Onsager's bound for 120 line charges in an anisotropic harmonic trap

120 classical line charges (or point vortices) move in a plane, each of charge q = 1. A pair at distance r has the energy −qq′ ln r, and the trap gives each particle (x² + 2y²)/2. Enclose the lowest energy E₀.

Bounds are rounded outwards (lower ones down, upper ones up). Gaps come from the printed bounds.

Onsager's idea is to smear each charge over a disc of radius a. By Newton's theorem that can only lower the repulsions, and it adds the self-energy q²(1/8 − ½ ln a). The result is a charged fluid, whose energy is convex in its density, so it can't lie below the fluid's equilibrium.

The fluid. A uniform ellipse with charge Q = 120 and semi-axes X, Y has the inner field 2Q(x/X, y/Y)/(X + Y). To cancel the trap it needs X(X + Y) = 240 and Y(X + Y) = 120. So (X + Y)² = 360, X = 12.6491 and Y = 6.3246. Its energy is Q²[3/8 − ½ ln((X + Y)/2)] = 14400[3/8 − ¼ ln(90)] = −10799.315.

Smearing also raises a particle's trap energy by (3/8)qa². The two costs are least at a² = (2/3)q, when the disc has the fluid's density, and then total q²(3/8 − ½ ln a). So a = 0.8165, and with the unrounded a each particle costs 0.47637. Subtracting 57.164 gives E₀ ≥ −10856.479.

The best of 300 numerical descents gives −10856.479 ≤ E₀ ≤ −10856.050. Smearing adds 20.00 to each of its second moments Σqx², which the table compares with the fluid's.
axis | fluid's edge | farthest particle | fluid's moment | crystal's | smeared crystal's
x | 12.65 | 11.93 | 4800 | 4780 | 4800
y | 6.32 | 5.63 | 1200 | 1180 | 1200

Overlapping discs account for 13.7% of the gap (uncertified, from unrounded values): 256 pairs within 1.63, the closest at 1.36. The rest is the smeared crystal's energy above the fluid's. Relative to Σq² = 120, the gap is 0.36%. Other shapes, each at its best size, do no better:
smearing | lower bound | gap
hollow rings | −10862.28 | 5.2%
Gaussian clouds | −10858.80 | 2.3%